Temple and Schur bounds for Ni₅ as a trigonal bipyramid without equatorial bonds

All 5 sites are Ni²⁺ (s = 1). H = Σ J Sᵢ·Sⱼ over 6 bonds (model values, cm⁻¹):
J = 20 on 1–4, 1–5, 2–5, 3–4, 3–5
J = 15 on 2–4
Bound E(S), the lowest energy of total spin S, and find the ground state's spin.

Bounds are rounded outwards (lower ones down, upper ones up), and the squared elements w and the terms of Schur's sum are rounded up. Errors and differences come from the printed numbers.

With S(…) summing spins, H is H₀ = 20 S(1,2,3)·S(4,5) plus V = −5 S₂·S₄. If S(1,3), S(1,2,3) and S(4,5) have spins a, b and c, H₀ has Kambe's levels ε = −10 b(b+1) − 10 c(c+1) + 10 S(S+1). Also −5 S₂·S₄ ≥ −5×1×1 = −5.

By Weyl, a sector's nth level is at least its nth ε − 5; ρ is this bound for n = 2. Its first Kambe state has ⟨H⟩ = η ≥ E, where each bond of V adds J × projection factors × the dot product of the groups it joins. V's squared elements w to other states follow from 6j symbols, and only nonzero ones are listed. Temple gives E ≥ η − Σw/(ρ − η) if η < ρ. The Schur complement gives E ≥ L if L < ρ and Σ w/(ε − 5 − L) ≤ η − L.

S = 1, 15 multiplets: (a, b, c) = (2, 3, 2) at ε = −160, (1, 2, 2) at −100, (2, 2, 2) at −100, (0, 1, 2) at −60, …
  η = −160 − 5×(1/3)×(1/2)×(−8) = −460/3, between −153.3334 and −153.3333, and ρ = −105.
  To (2, 2, 2) at −100: w = 5²×7/45 < 3.889
  To (2, 2, 1) at −60: w = 5²×7/15 < 11.67
  Temple: E ≥ −153.3334 − 15.559/48.3333 ≥ −153.656.
  Schur: L = −153.546 works, as 3.889/48.546 + 11.67/88.546 ≤ 0.0802 + 0.1318 = 0.212 ≤ 0.2126.

S = 2, 15 multiplets: (a, b, c) = (2, 3, 2) at ε = −120, (2, 3, 1) at −80, (1, 2, 2) at −60, (2, 2, 2) at −60, …
  η = −120 − 5×(1/3)×(1/2)×(−6) = −115, and ρ = −85.
  To (2, 3, 1) at −80: w = 5²×2/9 < 5.556
  To (2, 2, 2) at −60: w = 5²×2/5 = 10
  To (2, 2, 1) at −20: w = 5²×14/45 < 7.778
  Temple: E ≥ −115 − 23.334/30 ≥ −115.778.
  Schur: L = −115.467 works, as 5.556/30.467 + 10/50.467 + 7.778/90.467 ≤ 0.1824 + 0.1982 + 0.086 = 0.4666 ≤ 0.467.

S = 0, 6 multiplets: (a, b, c) = (1, 2, 2) at ε = −120, (2, 2, 2) at −120, (0, 1, 1) at −40, (1, 1, 1) at −40, …
  η = −120 − 5×(1/2)×(1/2)×(−6) = −112.5. The lowest ε is degenerate, so Weyl's E ≥ −125 stands.

Diagonalization certifies −153.528844 ≤ E(1) ≤ −153.528843. Errors from that upper end, relative to η − E ≈ −153.3333 + 153.528843 = 0.195543, with Schur and Ritz keeping the lowest Kambe states exactly:
  Weyl: ≥ −165 (5866%)
  Temple: ≥ −153.656 (65%)
  1 state: ≥ −153.546 (8.8%), ≤ −153.3333 (100%)
  3 states: ≥ −153.5373 (4.3%), ≤ −153.403 (64%)
  8 states: ≥ −153.528872 (0.015%), ≤ −153.52829 (0.28%)
  11 states: ≥ −153.528851 (<0.01%), ≤ −153.52863 (0.11%)
Second-order perturbation theory, −153.3333 − 3.889/60 − 11.67/100 ≈ −153.515, is too high by 7.1% of η − E.

For other spins Weyl gives E(3) ≥ −65 from (2, 3, 2), E(4) ≥ 15 from (2, 3, 2), E(5) ≥ 115 from (2, 3, 2). So S = 1 is lowest, by between −125 + 153.528843 = 28.528843 and −115 + 153.528844 = 38.528844 cm⁻¹.